Ranking five arrangements of BeHe₂⁶⁺ at R = 1.5 bohr

Two electrons (three for doublets and quartets) move in the continuum around fixed charges Z = 4, 2 and 2. In atomic units Ĥ is the sum of h = −∇²/2 − ΣZ/r for each electron and the Coulomb energies among the electrons and among the centres. With R = 1.5, the shapes are:
(a) He(1), Be and He(2) lie on a line in that order, with spacing R (D∞h)
(b) Be, He(1) and He(2) lie on a line in that order, with spacing R (C∞v)
(c) He(1) and He(2) are each a distance R from Be, at an angle of 90° (C2v, in the yz plane)
(d) He(1) and He(2) are each a distance R from Be, at an angle of 120° (C2v, in the yz plane)
(e) Be, He(1) and He(2) form an equilateral triangle of side R (C2v, in the yz plane)
How are their lowest singlets, triplets, doublets and quartets ordered?

Bounds are rounded outwards (lower ones down, upper ones up). Widths come from the printed bounds.

Each shape's own Coulomb energy, and certified bounds on its lowest one-electron levels, are:

shape | centres' energy | lower bounds on the levels of h
(a) | 2·8/1.5 + 4/3 = 12 | 1σg −10.674, 1σu −5.593, 2σg −5.320
(b) | 4/1.5 + 8/1.5 + 8/3 ≈ 10.667 | 1σ −10.028, 2σ −5.966, 3σ −4.609
(c) | 2·8/1.5 + 4/2.1213 ≈ 12.552 | 1a₁ −10.686, 2a₁ −5.880, 1b₂ −5.597
(d) | 2·8/1.5 + 4/2.598 ≈ 12.206 | 1a₁ −10.681, 1b₂ −5.599, 2a₁ −5.562
(e) | 4/1.5 + 2·8/1.5 ≈ 13.333 | 1a₁ −10.695, 2a₁ −6.448, 1b₂ −5.551

The electrons' repulsion is positive, so filling those levels gives a lower bound, called bare. Bazley's bound restores part of the repulsion, by the Cauchy–Schwarz inequality 1/r₁₂ ≥ (Q r₁₂ Q)⁻¹ on a set Q of orbital pairs. Correlated Gaussians give the upper bound. If that lies below Bazley's bound ρ on the next level of the same symmetry (or a later one, if several are treated together), their residual, weighted by the inverse kinetic energy, gives a third lower bound (Temple and Lehmann). The lowest singlet has no node and so is totally symmetric, while for other spins the lower bounds are taken over every symmetry and Gaussians are tried in the likeliest. The leading configurations' weights are uncertified. Energies below include the centres' own, unrounded. Each enclosure's width is divided by the difference between the table's highest and lowest upper bounds, and braces group overlapping enclosures.

singlet | lowest found | bare | Bazley | best enclosure | width
(a) | ¹Σg⁺ (1σg)² 98% | −9.348 | −7.192 | [−7.0021041, −7.0020888] | 0.0012%
(b) | ¹Σ⁺ (1σ)² 97% | −9.390 | −7.267 | [−7.0355674, −7.0355097] | 0.0044%
(c) | ¹A₁ (1a₁)² 98% | −8.820 | −6.700 | [−6.4879685, −6.4879286] | 0.0031%
(d) | ¹A₁ (1a₁)² 98% | −9.156 | −7.033 | [−6.8127301, −6.8127019] | 0.0022%
(e) | ¹A₁ (1a₁)² 97% | −8.057 | −5.967 | [−5.7383477, −5.7382873] | 0.0047%

So (b) < (a) < (d) < (c) < (e), with (b) the lowest of these by at least 0.0334056. Of 10 comparisons with the upper bounds, the bare bounds settle 0, Bazley's 8 and the best 10. Without the centres' energy the order is (e) < (c) < (d) < (a) < (b).

triplet | lowest found | bare | Bazley | best enclosure | width
(a) | ³Σu⁺ 1σg 1σu 98% | −4.267 | −3.480 | [−3.4695084, −3.4694771] | 0.0020%
(b) | ³Σ⁺ 1σ 2σ 98% | −5.328 | −4.665 | [−4.634187, −4.633969] | 0.014%
(c) | ³A₁ 1a₁ 2a₁ 99% | −4.014 | −3.243 | [−3.231287, −3.231184] | 0.0064%
(d) | ³B₂ 1a₁ 1b₂ 98% | −4.074 | −3.305 | [−3.2892020, −3.2891304] | 0.0045%
(e) | ³A₁ 1a₁ 2a₁ 99% | −3.810 | −3.052 | [−3.0327850, −3.0327272] | 0.0036%

So (b) < (a) < (d) < (c) < (e), with (b) the lowest of these by at least 1.1644606. Of 10 comparisons with the upper bounds, the bare bounds settle 4, Bazley's 10 and the best 10. Without the centres' energy the order is (e) < (c) < (d) < (a) < (b).

doublet | lowest found | bare | Bazley | best enclosure | width
(a) | ²Σu⁺ | −14.941 | −11.250 | [−11.071, −11.04971] | 2.0%
(b) | ²Σ⁺ | −15.356 | −11.938 | [−11.7025, −11.6836] | 1.8%
(d) | ²B₂ | −14.755 | −11.128 | [−11.093, −10.89242] | 19%
(e) | ²A₁ | −14.505 | −10.888 | [−10.6396, −10.6207] | 1.8%

No doublet was sought for (c). For the others (b) < {(d), (a)} < (e), with (b) the lowest of these by at least 0.5906. Of 6 comparisons with the upper bounds, the bare bounds settle 0, Bazley's 5 and the best 5. Without the centres' energy the order is (e) < (d) < (a) < (b).

quartet | lowest found | bare | Bazley | best enclosure | width
(a) | ⁴Σu⁺ | −9.587 | −7.683 | [−7.66925, −7.66697] | 0.23%
(b) | ⁴Σ⁺ | −9.937 | −8.223 | [−8.1879, −8.1723] | 1.6%
(d) | ⁴B₂ | −9.636 | −7.658 | [−7.6481, −7.6294] | 1.9%
(e) | ⁴B₂ | −9.361 | −7.218 | [−7.1991, −7.1705] | 2.9%

No quartet was sought for (c). For the others (b) < (a) < (d) < (e), with (b) the lowest of these by at least 0.50305. Of 6 comparisons with the upper bounds, the bare bounds settle 0, Bazley's 6 and the best 6. Without the centres' energy the order is (e) < (d) < (a) < (b).